Delsarte–Yudin bounds for 60 particles on the sphere S² with the soft-core repulsion 1/(1 + r³)

N = 60 classical particles lie on the unit sphere in ℝ³, and r is the chord between two. The energy E sums 1/(1 + r³) over all 1770 pairs, and E₀ is its minimum. Particles may coincide.

Bounds are rounded outwards (lower ones down, upper ones up). Gaps and the slack on the trial come from the printed bounds, and shares of the slack are rounded so that they add up.

Write 1/(1 + r³) as f(t), with t = x·y = 1 − r²/2. The zonal polynomials of S² are P₁ = t, P₂ = (3t² − 1)/2, P₃ = (5t³ − 3t)/2, P₄ = (35t⁴ − 30t² + 3)/8, P₅ = (63t⁵ − 70t³ + 15t)/8, … By the addition theorem, each structure factor S_k = 1 + (1/30) Σ_pairs P_k(t) is a sum of squares. For h = Σ c_k P_k,
E = 1800 c₀ − 30 h(1) + Σ_pairs (f − h) + 30 Σ_(k≥1) c_k S_k,
so E₀ ≥ 1800 c₀ − 30 h(1) if h ≤ f and c₁, c₂, … ≥ 0. Numerically f = 0.362 + 0.403 P₁ + 0.210 P₂ + 0.0677 P₃ + 0.00351 P₄ − 0.0142 P₅ − 0.0135 P₆ − 0.00870 P₇ + … The negative P₅ term rules out h = f.

Linear programs find h, and interval arithmetic proves h ≤ f. The dual optimum (uncertified) gives a particle w partners at each contact point t, and its first negative S_k shows the least degree worth trying next.
degree | t (w) with w ≥ 0.01 | f(t) | lower bound | next S_k ≤ −0.002 (k ≤ 30) | seconds
1 | −0.017 (59) | 0.256 | 453 | S₂ = −28 | 0.06
2 | −1 (14.7), 0.31 (44.3) | 0.111, 0.382 | 555.9 | S₃ = −31 | 0.04
3 | −0.648 (25.2), 0.373 (29.5), 1 (4.3) | 0.143, 0.416, 1 | 605.82 | S₄ = −7.3 | 0.05
4 | −0.69 (22.6), 0.29 (30.7), 1 (5.7) | 0.139, 0.371, 1 | 606.53 | S₇ = −4.8 | 0.06
7 | −0.724 (18.6), −0.376 (5.9), 0.318 (29.1), 1 (5.5) | 0.135, 0.18, 0.386, 1 | 606.94 | S₁₂ = −1.4 | 0.07
12 | −0.731 (17.7), −0.412 (6.8), 0.318 (29.1), 1 (5.4) | 0.134, 0.174, 0.386, 1 | 606.94 | S₁₇ = −2.0 | 0.07
17 | −0.738 (16.2), −0.584 (3.1), −0.375 (5.2), 0.319 (29), 1 (5.4) | 0.134, 0.151, 0.18, 0.386, 1 | 606.96 | – | 0.06

The best of 300 descents puts the particles on 10 sites, to within r = 0.02: 3 sites holding 7, 5 sites holding 6, 1 site holding 5 and 1 site holding 4. Between sites t runs from −0.997 to 0.506. Its S_k start 0.0012, 0.0065, 0.025, 0.37, 18, 11, 0.54. Its verified energy gives 606.96 ≤ E₀ ≤ 608.15. Random positions average 640.56, so the correlation energy (the amount that the upper bound saves) is 32.41. Relative to the correlation energy, the gap is 479% at degree 1, 161% at 2, 7.2% at 3, 5.0% at 4, 3.7% at 7, 3.7% at 12 and 3.7% at 17.

A short certificate is exactly
h = 0.35379 + 0.3865 P₁ + 0.191 P₂ + 0.0608 P₃ + 0.0046 P₄ + 0.0033 P₇,
with h ≤ f proved on 24 subintervals. It has h(1) = 0.99999 against f(1) = 1, so E₀ ≥ 606.82. Its slack on the trial is 1.33. From unrounded values, the S_k supply 15.2% of that, including S₂ (2.8%), S₃ (3.5%), S₄ (3.8%) and S₇ (4.1%). The table shares out the rest, assigning the trial's pairs to the nearest local minimum of f − h.
t | P₁, P₂, P₃, P₄, P₇ | f | h | pairs | share of slack
−0.723 | −0.723, 0.284, 0.14, −0.39, −0.071 | 0.13519 | 0.13508 | 495 | 25.0%
−0.37 | −0.37, −0.295, 0.428, −0.056, 0.087 | 0.18065 | 0.18058 | 240 | 2.4%
0.318 | 0.318, −0.348, −0.397, 0.041, −0.195 | 0.38565 | 0.38560 | 881 | 57.3%
1 | 1, 1, 1, 1, 1 | 1.00000 | 0.99999 | 154 | 0.1%

The same h gives E₀ ≥ 0.176895N² − 0.499995N for every N.
N | lower | trial's sites × occupancy | upper
58 | 566.07 | 1×7 + 7×6 + 1×5 + 1×4 | 567.27
59 | 586.27 | 1×7 + 7×6 + 2×5 | 587.54
60 | 606.82 | 3×7 + 5×6 + 1×5 + 1×4 | 608.15
61 | 627.72 | 3×7 + 5×6 + 2×5 | 629.09
62 | 648.98 | 5×7 + 3×6 + 1×5 + 1×4 | 650.41

Must particles come close? If all pairs have r ≥ r₀, h ≤ f is only needed there, and degree 30 gives E ≥ 607.00 for r₀ = 0.02, E ≥ 607.25 for r₀ = 0.05 and E ≥ 608.20 for r₀ = 0.1. The last exceeds the upper bound, so every ground state has a pair with r < 0.1.